Free energy of the lattice gas on the edge-decorated cubic lattice with two types of bond

The infinite edge-decorated cubic lattice has sites A, B, C and D in each cell (x,y,z). With a bare letter meaning cell 0, the bonds of type 1 are the translates of A–C, A–C(0,0,−1), B–C, B–C(−1,0,0) and C–D; those of type 2 are the translates of C–D(0,−1,0). Each site holds n = 0 or 1 particles. The Boltzmann weight has a factor (1/3)^(nᵢnⱼ) for each bond of type 1, 3^(nᵢnⱼ) for each bond of type 2 and 2^nᵢ for each site. Z sums these weights on a box of N sites with free boundaries. Bound p = lim (ln Z)/N, which is −βf per site.

Bounds are rounded outwards (lower ones down, upper ones up), and the gaps between them come from the printed numbers.

Give the states 0, 1 independent probabilities (2/5, 3/5) on A and B; (7/8, 1/8) on C; (1/3, 2/3) on D. By Gibbs–Bogoliubov, p is at least any state's entropy plus its mean log weight, here 0.5898 + 0.0958 ln(1/3) + (1/48) ln 3 + 0.4979 ln 2, so p ≥ 0.8525.

Order the sites by z, then y, then x, then letter, and write the weight as a product of one factor W per site, which depends on that site and on a few earlier ones, its shield. Summing over the last site turns its W into a number R(shield), and so on backwards, so each site multiplies Z by between min R and max R. Moving a positive factor from some sites in one W to their translates in another leaves p unchanged, and can make R more even. Each site is numbered 0, and its shield 1, 2, … is the first k of its list, but always includes those before the semicolon, with which it interacts.
A: C(0,0,−1); D(0,−1,0), C(−1,0,0), D(1,−1,0), C(0,1,−1), C(1,0,−1), D(−1,0,0), D(2,−1,0), C(1,1,−1), C(0,−1,0)
B: C(−1,0,0); A, D(0,−1,0), D(1,−1,0), C(0,1,−1), C(1,0,−1), D(−1,0,0), D(2,−1,0), C(1,1,−1), C(0,−1,0)
C: B, A, D(0,−1,0); D(1,−1,0), C(0,1,−1), C(1,0,−1), D(−1,0,0), D(2,−1,0), C(1,1,−1), C(−1,0,0)
D: C; C(0,1,−1), D(−1,0,0), C(0,2,−1), C(1,1,−1), C(−1,1,−1), D(1,−1,0), D(−2,0,0), C(1,2,−1), C(−1,2,−1)

With nothing moved, only the sites that interact with site 0 matter.
A: W = (1/3)^(n₀n₁) · 2^n₀, so R(0) = 1 + 2 = 3, R(1) = 1 + 2/3 = 5/3.
B: W = (1/3)^(n₀n₁) · 2^n₀, so R(0) = 1 + 2 = 3, R(1) = 1 + 2/3 = 5/3.
C: W = (1/3)^(n₀n₁ + n₀n₂ − n₀n₃) · 2^n₀, so R(000) = R(011) = R(101) = 1 + 2 = 3, R(001) = 1 + 6 = 7, R(010) = R(100) = R(111) = 1 + 2/3 = 5/3, R(110) = 1 + 2/9 = 11/9.
D: W = (1/3)^(n₀n₁) · 2^n₀, so R(0) = 1 + 2 = 3, R(1) = 1 + 2/3 = 5/3.
Hence 5/3 × 5/3 × 11/9 × 5/3 ≤ e^(4p) ≤ 3 × 3 × 7 × 3, and 0.433 ≤ p ≤ 1.311.

At k = 1, move factors from 1 of A to 0 of C; 1 of B to 0 of C; 2 of C to 0 of A; 1 of C to 0 of B; 3 of C to 0 of D and 1 of D to 0 of C.
A: W = (1/3)^(n₀n₁) · 2^n₀ · (22/13)^n₁ · (19/24)^n₀, so R(0) = 1 + 19/12 = 31/12, R(1) = 22/13 + 209/234 = 605/234.
B: W = (1/3)^(n₀n₁) · 2^n₀ · (22/13)^n₁ · (19/24)^n₀, so R(0) = 1 + 19/12 = 31/12, R(1) = 22/13 + 209/234 = 605/234.
C: W = (1/3)^(n₀n₁ + n₀n₂ − n₀n₃) · 2^n₀ · (13/22)^(2n₀) · (24/19)^(n₁ + n₂ − n₃) · (11/21)^n₀, so R(000) = R(011) = R(101) = 1 + 0.366 = 1.366, R(001) = 0.79167 + 0.86878 ≈ 1.660, R(010) = R(100) = R(111) = 1.263 + 0.154 = 1.417, R(110) = 1.59557 + 0.06485 ≈ 1.660.
D: W = (1/3)^(n₀n₁) · 2^n₀ · (24/19)^n₀ · (21/11)^n₁, so R(0) = 1 + 48/19 = 67/19, R(1) = 21/11 + 336/209 = 735/209.
Hence, rounding outwards, 31/12 × 31/12 × 1.365 × 735/209 ≤ e^(4p) ≤ 605/234 × 605/234 × 1.661 × 67/19, and 0.866 ≤ p ≤ 0.917.

Next, arbitrary moved factors are optimized for each side separately, the lower one by a local search. The upper bound is then the Markov entropy decomposition, which replaces the entropy per site by that of a site given its shield. Gaps are relative to Δ = p − 0.7651, the gain over uniformly random states, which is 0.118 at the midpoint of the best bounds.
k | shield states | p ≥ | p ≤ | gap/Δ | time
1 | 14 | 0.871 | 0.911 | 34% | 0.1 s
2 | 20 | 0.873 | 0.893 | 17% | 0.1 s
3 | 32 | 0.8808 | 0.8848 | 3.4% | 0.1 s
4 | 64 | 0.8823 | 0.8842 | 1.6% | 0.2 s
6 | 256 | 0.88298 | 0.88338 | 0.34% | 0.3 s
8 | 1,024 | 0.88308 | 0.88328 | 0.17% | 2 s
10 | 4,096 | 0.88311 | 0.88326 | 0.13% | 30 s

The Bethe approximation, 0.88318, is not excluded by the bounds. At k = 6, the upper bound is 1.311 with nothing moved, 0.9104 with one-site factors, 0.88536 with pairs, 0.88339 with triples and 0.88338 with four-site factors, as with all factors.

The local distribution that attains the k = 10 upper bound has, uncertified, ⟨nᵢnⱼ⟩ = 0.081 on type 1, ⟨nᵢnⱼ⟩ = 0.184 on type 2 and ⟨nᵢ⟩ = 0.494, against 0.077, 0.083 and 0.498 in the product state. With the weight 2^(nᵢ) changed to w^(nᵢ), w = 40/21 gives p ≤ 0.85934 and w = 21/10 gives p ≤ 0.90757. As p is convex in ln w, with slope ⟨nᵢ⟩, chords to p ≥ 0.88311 prove 0.487 ≤ ⟨nᵢ⟩ ≤ 0.502, averaged over sites.